Both sides of a second-order energy for a Morse-like well

(a) A particle on the line has H = −d²/dx² + V with V = e^(−2x) − 4e^(−x) (ħ²/2m = 1). E₀ is its lowest energy. Put y = e^(−x) > 0, so that y′ = −y and V = y² − 4y. Adding εO to V, with O = y² and small ε > 0, changes E₀ by ε⟨O⟩ − ε²χ to second order. Enclose χ.
(b) As in (a), with V = e^(−2x) − 5e^(−x) (which becomes y² − 5y).
(c) As in (a), with V = e^(−2x) − 7e^(−x) (which becomes y² − 7y).

Bounds are rounded outwards (lower ones down, upper ones up). Percentages come from the rounded numbers as printed.

(a) This is the Morse problem, with the state φ = y^(3/2) e^(−y) and a gap Δ = 2 above it. Averaging over the normalized φ², ⟨yⁿ⁺¹⟩/⟨yⁿ⟩ = (n + 3)/2, so ⟨y²⟩ = 3 and ⟨y⁴⟩ = 45/2. Then Q = O − ⟨O⟩ = y² − 3 has the variance ⟨y⁴ − 6y² + 9⟩ = 45/2 − 18 + 9 = 27/2, and χ = (Qφ, (H − E₀)⁻¹Qφ) ≤ ⟨Q²⟩/Δ = 27/4 = 6.75.

For any g let J = 2⟨gQ⟩ − ⟨g′²⟩, with g′ = dg/dx, and Rφ = Qφ − (H − E₀)gφ. Then ⟨R⟩ = 0 and χ − J = (Rφ, (H − E₀)⁻¹Rφ), so J ≤ χ ≤ J + ⟨R²⟩/Δ.

Take g = y, so that R = −y² + 4y − 3. With ⟨y⟩ = 3/2 and ⟨y³⟩ = 15/2 as well,
  ⟨gQ⟩ = ⟨y³ − 3y⟩ = 15/2 − 9/2 = 3
  ⟨g′²⟩ = ⟨y²⟩ = 3
  ⟨R²⟩ = ⟨y⁴ − 8y³ + 22y² − 24y + 9⟩ = 45/2 − 60 + 66 − 36 + 9 = 3/2
so χ ≥ 6 − 3 = 3 and χ ≤ 3 + 3/4 = 15/4 = 3.75.

Take g = 3y/2 − y²/10, so that R = 2y³/5 − 3y² + 6y − 3. With ⟨y⁵⟩ = 315/4 and ⟨y⁶⟩ = 315 as well,
  ⟨gQ⟩ = ⟨−y⁴/10 + 3y³/2 + 3y²/10 − 9y/2⟩ = −9/4 + 45/4 + 9/10 − 27/4 = 63/20
  ⟨g′²⟩ = ⟨y⁴/25 − 3y³/5 + 9y²/4⟩ = 9/10 − 9/2 + 27/4 = 63/20
  ⟨R²⟩ = ⟨4y⁶/25 − 12y⁵/5 + 69y⁴/5 − 192y³/5 + 54y² − 36y + 9⟩ = 252/5 − 189 + 621/2 − 288 + 162 − 54 + 9 = 9/10
so χ ≥ 63/10 − 63/20 = 63/20 = 3.15 and χ ≤ 63/20 + 9/20 = 18/5 = 3.6.

So 3.15 ≤ χ ≤ 3.60, a gap of 14% of χ itself. Numerically (uncertified) χ ≈ 3.250. On the same scale the lower bounds 3.00 and 3.15 miss it by 7.7% and 3.1%, and the upper bounds 6.75, 3.75 and 3.60 by 108%, 15% and 11%.

(b) This is the Morse problem, with the state φ = y² e^(−y) and a gap Δ = 3 above it. Averaging over the normalized φ², ⟨yⁿ⁺¹⟩/⟨yⁿ⟩ = (n + 4)/2, so ⟨y²⟩ = 5 and ⟨y⁴⟩ = 105/2. Then Q = O − ⟨O⟩ = y² − 5 has the variance ⟨y⁴ − 10y² + 25⟩ = 105/2 − 50 + 25 = 55/2, and χ = (Qφ, (H − E₀)⁻¹Qφ) ≤ ⟨Q²⟩/Δ = 55/6 < 9.17.

Take g = y, so that R = −y² + 5y − 5. With ⟨y⟩ = 2 and ⟨y³⟩ = 15 as well,
  ⟨gQ⟩ = ⟨y³ − 5y⟩ = 15 − 10 = 5
  ⟨g′²⟩ = ⟨y²⟩ = 5
  ⟨R²⟩ = ⟨y⁴ − 10y³ + 35y² − 50y + 25⟩ = 105/2 − 150 + 175 − 100 + 25 = 5/2
so χ ≥ 10 − 5 = 5 and χ ≤ 5 + 5/6 = 35/6 < 5.84.

Take g = 3y/2 − y²/12, so that R = y³/3 − 3y² + 15y/2 − 5. With ⟨y⁵⟩ = 210 and ⟨y⁶⟩ = 945 as well,
  ⟨gQ⟩ = ⟨−y⁴/12 + 3y³/2 + 5y²/12 − 15y/2⟩ = −35/8 + 45/2 + 25/12 − 15 = 125/24
  ⟨g′²⟩ = ⟨y⁴/36 − y³/2 + 9y²/4⟩ = 35/24 − 15/2 + 45/4 = 125/24
  ⟨R²⟩ = ⟨y⁶/9 − 2y⁵ + 14y⁴ − 145y³/3 + 345y²/4 − 75y + 25⟩ = 105 − 420 + 735 − 725 + 1725/4 − 150 + 25 = 5/4
so χ ≥ 125/12 − 125/24 = 125/24 > 5.20 and χ ≤ 125/24 + 5/12 = 45/8 < 5.63.

So 5.20 ≤ χ ≤ 5.63, a gap of 8.1% of χ itself. Numerically (uncertified) χ ≈ 5.312. On the same scale the lower bounds 5.00 and 5.20 miss it by 5.9% and 2.1%, and the upper bounds 9.17, 5.84 and 5.63 by 73%, 9.9% and 6.0%.

(c) This is the Morse problem, with the state φ = y³ e^(−y) and a gap Δ = 5 above it. Averaging over the normalized φ², ⟨yⁿ⁺¹⟩/⟨yⁿ⟩ = (n + 6)/2, so ⟨y²⟩ = 21/2 and ⟨y⁴⟩ = 189. Then Q = O − ⟨O⟩ = y² − 21/2 has the variance ⟨y⁴ − 21y² + 441/4⟩ = 189 − 441/2 + 441/4 = 315/4, and χ = (Qφ, (H − E₀)⁻¹Qφ) ≤ ⟨Q²⟩/Δ = 63/4 = 15.75.

Take g = y, so that R = −y² + 7y − 21/2. With ⟨y⟩ = 3 and ⟨y³⟩ = 42 as well,
  ⟨gQ⟩ = ⟨y³ − 21y/2⟩ = 42 − 63/2 = 21/2
  ⟨g′²⟩ = ⟨y²⟩ = 21/2
  ⟨R²⟩ = ⟨y⁴ − 14y³ + 70y² − 147y + 441/4⟩ = 189 − 588 + 735 − 441 + 441/4 = 21/4
so χ ≥ 21 − 21/2 = 21/2 = 10.5 and χ ≤ 21/2 + 21/20 = 231/20 = 11.55.

Take g = 5y/3 − y²/12, so that R = y³/3 − 11y²/3 + 35y/3 − 21/2. With ⟨y⁵⟩ = 945 and ⟨y⁶⟩ = 10395/2 as well,
  ⟨gQ⟩ = ⟨−y⁴/12 + 5y³/3 + 7y²/8 − 35y/2⟩ = −63/4 + 70 + 147/16 − 105/2 = 175/16
  ⟨g′²⟩ = ⟨y⁴/36 − 5y³/9 + 25y²/9⟩ = 21/4 − 70/3 + 175/6 = 133/12
  ⟨R²⟩ = ⟨y⁶/9 − 22y⁵/9 + 191y⁴/9 − 833y³/9 + 1918y²/9 − 245y + 441/4⟩ = 1155/2 − 2310 + 4011 − 11662/3 + 6713/3 − 735 + 441/4 = 49/12
so χ ≥ 175/8 − 133/12 = 259/24 > 10.79 and χ ≤ 259/24 + 49/60 = 1393/120 < 11.61.

So 10.79 ≤ χ ≤ 11.55, a gap of 6.9% of χ itself. Numerically (uncertified) χ ≈ 10.937. On the same scale the lower bounds 10.50 and 10.79 miss it by 4.0% and 1.3%, and the upper bounds 15.75, 11.55 and 11.61 by 44%, 5.6% and 6.2%.